Which solvable potential comes closest to a Song–Lin-type potential for bottomonium?

In the continuum in three dimensions, H = −0.2∇² + V(r), in GeV and GeV⁻¹, for two quarks of mass 5, with V(r) = −0.6/√r + 0.5√r. With n radial nodes, bound the levels (n = 2, ℓ = 1), (n = 0, ℓ = 4), (n = 0, ℓ = 6) and (n = 2, ℓ = 3) by pointwise comparison with solvable potentials. Errors, in brackets, are relative to the kinetic energy.

Bounds are rounded outwards (lower ones down, upper ones up). Errors and the gap come from the printed numbers.

Let U be V plus the centrifugal term. If U − W ≥ c everywhere, min–max puts each level above c plus W's level, and U − W ≤ c puts it below. Each c is proved in interval arithmetic, for rounded parameters. Only some of the forms tried are listed. On each side the last is the best, leaving aside any that barely improves on a simpler one. Errors are measured from the middle of the node count's interval.

For n = 2, ℓ = 1, U = −0.6/√r + 0.5√r + 0.4/r², and a validated node count gives 1.0585 < E < 1.0586, with a kinetic energy near 0.339.
- The Coulomb form, W = 0.2[s(s − 1)/r² − b/r], has the level 0.2[−b²/(2n + 2s)²]. With s = 2 and b = 9.99: W = 0.4/r² − 1.998/r and U − W ≥ 1.1833, tightest at r ≈ 3.2. Adding 0.2[−(9.99/8)²] ≈ −0.3119 gives E ≥ 0.871 (55%).
- The Pöschl–Teller form, W = 0.2[α²s(s − 1)/sinh²(αr) − α²b(b + 1) sech²(αr)], has the level 0.2[−α²(b − s − 2n)²] if b > s + 2n. With α = 0.24, s = 1.6 and b = 9.59: W = 0.0110592/sinh²(0.24r) − 1.169949312 sech²(0.24r) and U − W ≥ 1.2166, tightest at r ≈ 0.99 and 5.3. Adding 0.2[−(0.24·3.99)²] ≈ −0.1834 gives E ≥ 1.033 (7.5%).
- From below, the search found no gain from moving s away from 2 in the Coulomb form.
- The oscillator form, W = 0.2[s(s − 1)/r² + b²r²], has the level 0.2[b(4n + 2s + 1)]. With s = 2 and b = 0.265: W = 0.4/r² + 0.014045r² and U − W ≤ 0.4987, tightest at r ≈ 5.0. Adding 0.2[0.265·13] ≈ 0.6890 gives E ≤ 1.188 (38%).
- The trigonometric Rosen–Morse form, W = 0.2[s(s − 1)α²/sin²(αr) − bα cot(αr)], has the level 0.2[−b²/(2n + 2s)² + α²(n + s)²] inside a wall at π/α. With α = 0.28, s = 2.77 and b = 8.07: W = 0.076877472/sin²(0.28r) − 0.45192 cot(0.28r) and U − W ≤ 0.8671, tightest at r ≈ 1.1 and 5.5. Adding 0.2[1.3356² − (8.07/9.54)²] ≈ 0.2137 gives E ≤ 1.081 (6.6%).
- From above, the search found no gain from moving s away from 2 in the oscillator form.
The gap is 14%. This is how far the two best curves lie from U:
r | 0.75 | 2.4 | 5.1 | 6.3 | 7.5
probability inside r | 2% | 15% | 50% | 85% | 98%
Pöschl–Teller, below | 0.0299 | 0.0642 | 0.0005 | 0.0139 | 0.0606
trigonometric Rosen–Morse, above | 0.0646 | 0.0406 | 0.0017 | 0.0093 | 0.0772

For n = 0, ℓ = 4, U = −0.6/√r + 0.5√r + 4/r², and a validated node count gives 1.04476 < E < 1.04477, with a kinetic energy near 0.329.
- Coulomb, with s = 5 and b = 12.8: W = 4/r² − 2.56/r and U − W ≥ 1.3399, tightest at r ≈ 4.0. Adding 0.2[−(12.8/10)²] ≈ −0.3277 gives E ≥ 1.012 (10%).
- Pöschl–Teller, with α = 0.16, s = 4.27 and b = 13.5: W = 0.071490048/sinh²(0.16r) − 1.00224 sech²(0.16r) and U − W ≥ 1.47898, tightest at r ≈ 3.2. Adding 0.2[−(0.16·9.23)²] ≈ −0.43619 gives E ≥ 1.0427 (0.63%).
- Oscillator, with s = 5 and b = 0.299: W = 4/r² + 0.0178802r² and U − W ≤ 0.4169, tightest at r ≈ 4.3. Adding 0.2[0.299·11] ≈ 0.6578 gives E ≤ 1.075 (9.2%).
- Trigonometric Rosen–Morse, with α = 0.21, s = 6 and b = 13.6: W = 0.2646/sin²(0.21r) − 0.5712 cot(0.21r) and U − W ≤ 0.9857, tightest at r ≈ 5.0. Adding 0.2[1.26² − (13.6/12)²] ≈ 0.06063 gives E ≤ 1.0464 (0.50%).

For n = 0, ℓ = 6, U = −0.6/√r + 0.5√r + 8.4/r², and a validated node count gives 1.265441 < E < 1.265442, with a kinetic energy near 0.357.
- Coulomb, with s = 7 and b = 18.5: W = 8.4/r² − 3.7/r and U − W ≥ 1.5885, tightest at r ≈ 5.2. Adding 0.2[−(18.5/14)²] ≈ −0.3492 gives E ≥ 1.239 (7.4%).
- Pöschl–Teller, with α = 0.13, s = 6.22 and b = 17.3: W = 0.109743192/sinh²(0.13r) − 1.0700742 sech²(0.13r) and U − W ≥ 1.67932, tightest at r ≈ 6.4. Adding 0.2[−(0.13·11.08)²] ≈ −0.41495 gives E ≥ 1.2643 (0.32%).
- Oscillator, with s = 7 and b = 0.237: W = 8.4/r² + 0.0112338r² and U − W ≤ 0.5775, tightest at r ≈ 5.7. Adding 0.2[0.237·15] ≈ 0.7110 gives E ≤ 1.289 (6.6%).
- Trigonometric Rosen–Morse, with α = 0.15, s = 8.65 and b = 21.8: W = 0.29777625/sin²(0.15r) − 0.654 cot(0.15r) and U − W ≤ 1.247197, tightest at r ≈ 4.3. Adding 0.2[1.2975² − (21.8/17.3)²] ≈ 0.019123 gives E ≤ 1.26632 (0.25%).

For n = 2, ℓ = 3, U = −0.6/√r + 0.5√r + 2.4/r², and a validated node count gives 1.27668 < E < 1.27669, with a kinetic energy near 0.363.
- Coulomb, with s = 4 and b = 15.6: W = 2.4/r² − 3.12/r and U − W ≥ 1.4708, tightest at r ≈ 4.6. Adding 0.2[−(15.6/12)²] ≈ −0.3380 gives E ≥ 1.132 (40%).
- Pöschl–Teller, with α = 0.15, s = 3.34 and b = 15.7: W = 0.0351702/sinh²(0.15r) − 1.179855 sech²(0.15r) and U − W ≥ 1.5811, tightest at r ≈ 2.2 and 7.3. Adding 0.2[−(0.15·8.36)²] ≈ −0.3145 gives E ≥ 1.266 (2.9%).
- Oscillator, with s = 4 and b = 0.22: W = 2.4/r² + 0.00968r² and U − W ≤ 0.632, tightest at r ≈ 6.2. Adding 0.2[0.22·17] ≈ 0.7480 gives E ≤ 1.380 (28%).
- Trigonometric Rosen–Morse, with α = 0.19, s = 5.21 and b = 14.5: W = 0.158364202/sin²(0.19r) − 0.551 cot(0.19r) and U − W ≤ 1.11258, tightest at r ≈ 2.2 and 7.1. Adding 0.2[1.3699² − (14.5/14.42)²] ≈ 0.17310 gives E ≤ 1.2857 (2.5%).

By these comparisons, the step from (n = 0, ℓ = 4) up to (n = 2, ℓ = 1) is between −0.014 and 0.039, which leaves their order open.